Diffusion coefficient of a generalized exclusion process with up to 2 particles a site

Each site of an infinite chain holds 0 to 2 particles. Strings of adjacent sites change at these rates:
10 ⇌ 01: 4 both ways
11 ⇌ 02: 1 both ways
20 ⇌ 11: 1 both ways
21 ⇌ 12: 2 both ways
In equilibrium the sites are independent, and 0, 1, 2 have probabilities 4/7, 2/7, 1/7. Particles are conserved, so there is no gap: if nothing else is conserved, hydrodynamics predicts that a wave of small wave number k relaxes at the rate Dk². Bound the Green–Kubo coefficient D.

Bounds are rounded outwards (lower ones down, upper ones up). Percentages come from the printed bounds, and the one after “at least” is rounded down.

The density is 4/7, and the particle number's variance per site is χ = 26/49. By the Varadhan–Spohn formula, Dχ is the infimum of ΣPc(d + δG)². The sum is over the forward moves, of probability P, rate c and particle displacement d, and δG is the change in any weighted count G of local patterns. G = 0 gives Dχ ≤ (8/49)(4) + (4/49) + (4/49) + (2/49)(2) = 44/49, so D ≤ 22/13.

Upper bounds. Let N count a pattern, with * for any site. Scaling one count optimally removes b²/A, where b = ΣPc·d·δG and A = ΣPc·δG². For G = N(12) − N(21), the flux Pc splits by (d, δG) as (1, −1): 144/2401, (1, 0): 1404/2401, (1, 1): 512/2401, (1, 2): 96/2401. The distinct gains from a pattern of up to 3 sites that contains no 0, alone or less its mirror image:
G | b | A | D ≤
N(12) | 40/343 | 64/343 | 1.555
N(112) | 80/2401 | 0.07949 | 1.666
N(122) | 40/2401 | 544/16807 | 1.677
N(12) − N(21) | 80/343 | 1040/2401 | 1.456
N(112) − N(211) | 160/2401 | 0.1439 | 1.635
N(122) − N(221) | 80/2401 | 0.05454 | 1.654
Together, N(12) − N(21) and N(1*2) − N(2*1) have A = [[1040,−416], [−416,1248]]/2401 and b = (80/343, 0). The weights −A⁻¹b = (−105/169, −35/169) remove b·A⁻¹b, and give D ≤ 1.420.

Lower bounds. Take other reversible rates a, of either sign, on the same moves, such that forward minus backward rates in a window equal h(window less its last site) − h(window less its first). Then ΣPa·δG = 0 for every G, and Cauchy–Schwarz gives Dχ ≥ (ΣPad)²/Σ(Pa²/c).
With each rule padded to 2 sites, take a = 7 for 10→01, 4 for 11→02, 4 for 20→11, −3 for 21→12. Then h = 7[1] + 4[2], where brackets test a pattern. So Dχ ≥ (82/49)²/(235/49), and D ≥ 1.100.
With each rule padded to 4 sites, take a = 23 for 0100→0010, 26 for 0101→0011, 18 for 0102→0012, 26 for 1100→1010, 29 for 1101→1011, 21 for 1102→1012, 18 for 2100→2010, 21 for 2101→2011, 13 for 2102→2012, 9 for 0110→0020, 14 for 0111→0021, 17 for 0112→0022, 4 for 1110→1020, 9 for 1111→1021, 12 for 1112→1022, 1 for 2110→2020, 6 for 2111→2021, 9 for 2112→2022, 9 for 0200→0110, 4 for 0201→0111, 1 for 0202→0112, 14 for 1200→1110, 9 for 1201→1111, 6 for 1202→1112, 17 for 2200→2110, 12 for 2201→2111, 9 for 2202→2112, −4 for 0210→0120, 4 for 0211→0121, −1 for 0212→0122, 4 for 1210→1120, 12 for 1211→1121, 7 for 1212→1122, −1 for 2210→2120, 7 for 2211→2121, 2 for 2212→2122. Then h = 23[*1*] + 3[*11] − 5[*12] + 9[*2*] + 5[*21] + 8[*22] − 3[1*1] + 5[1*2] + 3[11*] − 10[111] − 16[112] + 5[12*] + 6[121] − 10[122] + 5[2*1] + 8[2*2] − 5[21*] − 16[211] − 6[212] + 8[22*] − 10[221] − 16[222]. So Dχ ≥ (1828/343)²/(94970/2401), and D ≥ 1.353.

Optimizing over all patterns, or all such rates, within a window:
sites | independent choices of a | D ≥ | D ≤ | seconds
2 | 2 | 1.100 | 1.456 | <0.01
3 | 2 | 1.100 | 1.418 | 0.01
4 | 8 | 1.353 | 1.411 | 0.2
5 | 16 | 1.365 | 1.410 | 1
6 | 54 | 1.397 | – | 0.6

So 1.397 ≤ D ≤ 1.410, a width of 0.92% of the upper bound. The uncorrelated estimate G = 0 is too high by at least 20%. With the same rates at other densities (a on 5 sites, G on 4):
density | bound from G = 0 | D ≥ | D ≤
20/343 | 3.361 | 3.340 | 3.344
8/43 | 2.591 | 2.478 | 2.497
24/19 | 1.244 | 0.9272 | 0.9536
180/103 | 1.364 | 1.253 | 1.260